Ground-state phase diagram of the hard-core lattice gas on the checkerboard lattice

The infinite checkerboard lattice consists of the integer points (x, y) with x + y odd, with metric R² = x² + y². Only symmetries that also keep the grid of points with x and y both even count. Each site has an occupation n = 0 or 1, and H = Σ V nᵢnⱼ − Σ μ nᵢ, counting each pair once, with couplings labelled by symmetry class. No two particles may form a pair of class 1, 2, 2′, 3 or 4.

class | R² | example | pairs per site
1 | 2 | (1,0) to (0,1) | 2
2 | 4 | (−1,0) to (1,0) | 1
2′ | 4 | (0,1) to (2,1) | 1
3 | 8 | (−1,0) to (1,2) | 2
4 | 10 | (3,0) to (0,1) | 4
5 | 16 | (−3,0) to (1,0) | 1
6 | 18 | (3,0) to (0,3) | 2

Bound the ground-state energy per site, E₀, for all real V₅, V₆ and μ.

With spatial averages θ = ⟨n⟩ and P = ⟨nᵢnⱼ⟩, the energy per site is E = −μθ + V₅P₅ + 2V₆P₆. An inequality that holds in every state of a small cluster can be averaged over all the cluster's symmetry images. That makes it a linear constraint on these moments in any configuration, periodic or not. Below, a, b, c, … are the values on a cluster's sites, in order, and brackets give the classes of their pairs.

On the triangle a (−3,0), b (1,0), c (0,3) [bc excluded; ab in class 5; ac in 6], the integer N = b+c−a has ⟨N⟩ = θ and ⟨N²⟩ = 3θ − 2P₅ − 2P₆, so N(N−1) ≥ 0 gives L₁ = θ − P₅ − P₆ ≥ 0.
On the 12-site cluster a (1,−2), b (0,−1), c (2,−1), d (−1,0), e (1,0), f (3,0), g (−2,1), k (0,1), l (2,1), m (−1,2), o (1,2), p (3,2), add these lines, whose means follow the arrows:
  −(b + c + d + e + f + k + l + o) → −8θ
  df − mp → 0, in class 5
  −ag → −P₆
Over 29 allowed states the least sum is −1, so L₂ = 1 − 8θ − P₆ ≥ 0.

These, with the obvious P₅ ≥ 0 and P₆ ≥ 0, enclose a polytope with 4 vertices. As E is linear, its least value at a vertex bounds E₀ from below.

vertex | k with Lₖ = 0 | θ | P₅ | P₆ | E
I | 1 | 0 | 0 | 0 | 0
II | 1, 2 | 1/8 | 1/8 | 0 | (V₅ − μ)/8
III | 2 | 1/8 | 0 | 0 | −μ/8
IV | 1, 2 | 1/9 | 0 | 1/9 | (2V₆ − μ)/9

Periodic structures realize these:
I: the empty lattice.
II: particles only at (1,0), with periods (4,0), (0,4) (8-site 2×2 cell).
III: particles only where 2x + y ≡ 1 mod 8 (8-site cell).
IV: particles only at (0,1), (3,4), with periods (6,0), (0,6) (18-site 3×3 cell).

As all 4 are realized, the bound is always exact. A realized vertex is a ground state wherever no adjacent vertex (in brackets) is lower:
I: V₅ ≥ μ (II), μ ≤ 0 (III), 2V₆ ≥ μ (IV).
II: μ ≥ V₅ (I), V₅ ≤ 0 (III), 16V₆ + μ ≥ 9V₅ (IV).
III: μ ≥ 0 (I), V₅ ≥ 0 (II), 16V₆ + μ ≥ 0 (IV).
IV: μ ≥ 2V₆ (I), 9V₅ ≥ 16V₆ + μ (II), 16V₆ + μ ≤ 0 (III).

The last table starts from the box in which each moment has its own range, and admits the Lₖ by cluster size. It counts the region's vertices and those that a structure realizes. The searches whose results were kept took 0.1 s, with candidate clusters and inequalities already listed.

inequalities | vertices | realized | relative volume
none | 8 | 1 | 3460
up to 3 sites | 4 | 1 | 576
up to 12 sites | 4 | 4 | 1.00